How many s, p, d and f electrons does Ac⁴⁵⁺ have?

Ac⁴⁵⁺ (ruthenium-like actinium) has 44 electrons and a fixed nucleus, with H = Σᵢ(−½∇ᵢ² − 89/rᵢ) + W (continuum, nonrelativistic, atomic units), where W sums 1/rᵢⱼ over 946 pairs. Let n count the electrons with orbital angular momentum l. Bound ⟨n⟩ in an exact ground state, of energy E.

Bounds are rounded outwards (lower ones down, upper ones up). The gap and percentages come from the printed numbers.

The Hartree–Fock determinant [Kr] 4d⁸ ³F gives E ≤ −22403. So for any number t, a lower bound L on H + tn gives, in the ground state, t⟨n⟩ ≥ L − E ≥ L + 22403. Smearing the 44 electrons to Gaussians of width s lowers their repulsion, and their difference from a screening charge (charges q shaped like exp(−r²/a²)) has a positive Coulomb energy. Dropping that square gives Onsager's inequality W ≥ Σᵢu(rᵢ) − D, with u(r) = maxₛ[Σq erf(r/√(a² + s²))/r − 1/(√(2π)s)] and D = ΣΣqq′/√(π(a² + a′²)). That leaves independent electrons, whose lowest levels we add up. At t = 0, (q, a) = (1.6, 0.016), (5.3, 0.045), (16.1, 0.11), (21, 0.29) gives D ≤ 4920.11 (the unrounded sum of self-energies near 63.8, 249, 940, 607 and cross terms near 200, 261, 131, 810, 428, 1230). At a few radii, with one term for each Gaussian and the smeared electron's self-energy last, adding the terms as rounded:

r | best s | u(r) | screened charge 89 − ru
0.01 | 0.012 | 83 + 126 + 164 + 82 − 33 = 422 | 84.8
0.02 | 0.014 | 65 + 120 + 162 + 81 − 28 = 400 | 81.0
0.05 | 0.023 | 31.6 + 88.9 + 151.6 + 80.7 − 17.3 = 335.5 | 72.2
0.1 | 0.037 | 16.0 + 52.2 + 125.1 + 78.0 − 10.8 = 260.5 | 63.0
0.2 | 0.066 | 8.0 + 26.5 + 78.3 + 69.1 − 6.0 = 175.9 | 53.8
0.5 | 0.17 | 3.20 + 10.60 + 32.18 + 40.51 − 2.35 = 84.14 | 46.9
1 | 0.42 | 1.60 + 5.30 + 16.08 + 20.88 − 0.95 = 42.91 | 46.1

Lower bounds on the filled levels of −½∇² − 89/r + u are 1s² −3554.37, 2s² −682.04, 2p⁶ −663.70, 3s² −228.03, 3p⁶ −219.02, 3d¹⁰ −201.81, 4s² −104.18, 4p⁶ −100.00, 4d⁸ −92.33, so E ≥ −17790.30 − 4920.11 ≥ −22711. That gap, 308 or 1.4% of the upper bound's size, gets divided by t, so t can't be small, while a large t distorts the atom.

The term tn shifts every level of one l by t, so t > 0 bounds the count from below and t < 0 from above. Each time the screening is refitted and the levels are refilled. An l that the determinant leaves empty is only lowered. The table has the best t of a round series, and, if that gives information, a smaller and a larger one.

l | t | L | count
s | 70 | −22267 | ≥ 1.9
s | 150 | −21796 | ≥ 4.0
s | 300 | −21196 | ≥ 4.0
s | −30 | −22951 | ≤ 18.3
s | −70 | −23374 | ≤ 13.9
s | −150 | −24917 | ≤ 16.8
p | 70 | −21785 | ≥ 8.8
p | 150 | −20896 | ≥ 10.0
p | 300 | −19996 | ≥ 8.0
p | −30 | −23251 | ≤ 28.3
p | −70 | −24195 | ≤ 25.6
p | −150 | −26429 | ≤ 26.9
d | 50 | −22132 | ≥ 5.4
d | 100 | −21632 | ≥ 7.7
d | 200 | −21260 | ≥ 5.7
d | −30 | −23295 | ≤ 29.8
d | −70 | −24223 | ≤ 26.0
d | −150 | −26303 | ≤ 26.0
f | −70 | −23535 | ≤ 16.2
f | −150 | −24815 | ≤ 16.1
f | −300 | −29238 | ≤ 22.8

With the s levels raised by 150, (q, a) = (1.6, 0.016), (5.8, 0.046), (14.2, 0.11), (22.3, 0.28) gives D ≤ 4866.13 and, per electron, the lower bounds 1s² −3406.40, 2p⁶ −666.05, 2s² −534.43, 3p⁶ −220.27, 3d¹⁰ −203.46, 4p⁶ −100.32, 4d¹⁰ −92.69, 4f² −83.05, so H + tn ≥ −16929.10 − 4866.13 ≥ −21796. Compared with t = 0, the filling has 2 more in 4d and 2 more in 4f, with 2 fewer in 3s and 2 fewer in 4s. Hence the s count is ≥ (−21796 + 22403)/150 ≥ 4.0.

With the p levels raised by 150, (q, a) = (1.8, 0.017), (7.3, 0.055), (10.8, 0.12), (24, 0.28) gives D ≤ 4610.18 and, per electron, the lower bounds 1s² −3575.52, 2s² −695.81, 2p⁶ −528.76, 3s² −234.06, 3d¹⁰ −209.75, 4s² −105.98, 4d¹⁰ −94.44, 4f¹⁰ −84.82, so H + tn ≥ −16285.40 − 4610.18 ≥ −20896. Compared with t = 0, the filling has 2 more in 4d and 10 more in 4f, with 6 fewer in 3p and 6 fewer in 4p. Hence the p count is ≥ (−20896 + 22403)/150 ≥ 10.0.

With the d levels raised by 100, (q, a) = (1.6, 0.016), (5.6, 0.045), (17, 0.12), (19.7, 0.28) gives D ≤ 4965.25 and, per electron, the lower bounds 1s² −3554.62, 2s² −681.68, 2p⁶ −663.59, 3s² −226.22, 3p⁶ −217.24, 4s² −103.43, 3d¹⁰ −100.20, 4p⁶ −99.24, 4f⁸ −81.45, so H + tn ≥ −16665.92 − 4965.25 ≥ −21632. Compared with t = 0, the filling has 8 more in 4f, with 8 fewer in 4d. Hence the d count is ≥ (−21632 + 22403)/100 ≥ 7.7.

Taking the best rows, and that each count lies between 0 and 44:

l | determinant | certified
s | 2 + 2 + 2 + 2 | 4.0 to 13.9
p | 6 + 6 + 6 | 10.0 to 25.6
d | 10 + 8 | 7.7 to 26.0
f | 0 | 0.0 to 16.1

The lower bounds account for 21.7 of the 44 electrons, or 49%. The table shows a positive mean count for s, p and d, and leaves that open for f.